8 repelling beads joined by 13 springs

Classical beads a to h move in three dimensions. Each of the springs ab, ac, ah, bc, bg, bh, cd, de, df, ef, eg, eh, fg has the energy r²/2, and each of the 28 pairs of beads adds 1/r², r being their distance. Springs can cross. Enclose the lowest energy E₀.

Bounds are rounded outwards (lower ones down, upper ones up), the best c down, and energies in other dimensions up. Gaps come from the printed bounds.

For any w > 0, 1/r² ≥ m(w) − wr²/2 with m = √(2w), and equality at w = 2/r⁴. Giving each pair a weight w leaves Σ m(w) plus a quadratic form in the positions, with the matrix Ω = L − L(w), where L is the springs' graph Laplacian and L(w) that of the weights. So Ω ⪰ 0 proves E₀ ≥ Σ m(w).

Equal weights. The degrees are 3, 4, 3, 3, 4, 3, 3, 3, and det(λ − L) = λ(λ − 3)(λ − 4)(λ − 5)(λ² − 6λ + 6)(λ² − 8λ + 13). Its lowest nonzero root, 1.2679, must cover the eigenvalue 8w of L(w), so w = 0.1584 (rounded down) and E₀ ≥ 15.75.

Paths. There are 13, 14, 1 pairs at graph distances D = 1, 2, 3. Try w = c/D⁴. By Cauchy–Schwarz a pair's r² is at most D times the sum of r² along a shortest path, so it loads each spring there by c/D³, shared equally among such paths. The loads, divided by c, are
bg cd eh: 1 + 4/8 + (1/3)/27 = 1.5123
bc de: 1 + (5/2)/8 = 1.3125
ac ah df fg: 1 + (3/2)/8 + (1/3)/27 = 1.1998
bh eg: 1 + (3/2)/8 = 1.1875
ab ef: 1 + 1/8 + (1/3)/27 = 1.1373
Loads up to 1 keep Ω ⪰ 0, so c ≈ 0.6612. The unrounded c gives m ≈ 1.1500, 0.2875, 0.1278 and E₀ ≥ 19.10. Testing Ω directly allows c = 0.7728, for 20.65.

Free weights. E is convex in the Gram matrix of the beads, so its minimum in 7 dimensions is easy to find, and its unrounded distances give the best w, here rounded down.
pairs | D | r | w | m
ab ef | 1 | 1.207 | 0.94 | 1.3711
ac df | 1 | 1.276 | 0.753 | 1.2272
ah fg | 1 | 1.277 | 0.751 | 1.2256
bc de | 1 | 1.316 | 0.666 | 1.1541
bg eh | 1 | 1.408 | 0.508 | 1.0080
bh eg | 1 | 1.264 | 0.784 | 1.2522
cd | 1 | 1.404 | 0.514 | 1.0139
ad cf | 2 | 2.363 | 0.0641 | 0.3581
ae bf | 2 | 2.293 | 0.0723 | 0.3803
ag fh | 2 | 2.502 | 0.051 | 0.3194
bd ce | 2 | 2.007 | 0.123 | 0.4960
be | 2 | 1.746 | 0.215 | 0.6557
cg dh | 2 | 2.167 | 0.0906 | 0.4257
ch dg | 2 | 1.866 | 0.165 | 0.5745
gh | 2 | 1.888 | 0.157 | 0.5604
af | 3 | 3.103 | 0.0215 | 0.2074
Ω has the diagonal 0.347, 0.692, 0.624, 0.624, 0.692, 0.347, 0.493, 0.493, and exact elimination finds only the positive pivots 0.347, 0.681, 0.240, 0.03, 0.07, 0.004, 0.002. So E₀ ≥ 22.021. Weights of 14 digits (<0.01 s) give 22.032379, and with the best of 150 descents in 3D,
22.032379 ≤ E₀ ≤ 22.032380.

Relative to the upper bound, the gap is 29% with equal weights, 13% with paths, 6.3% with the best c and under 0.0001% with free weights. The relaxed optimum spans 3 dimensions (numerically), with Σx² = 7.50, 3.00, 1.61 along its principal axes. The best energies found in 1D (35.0393) and in 2D (23.2792) obey the same bound.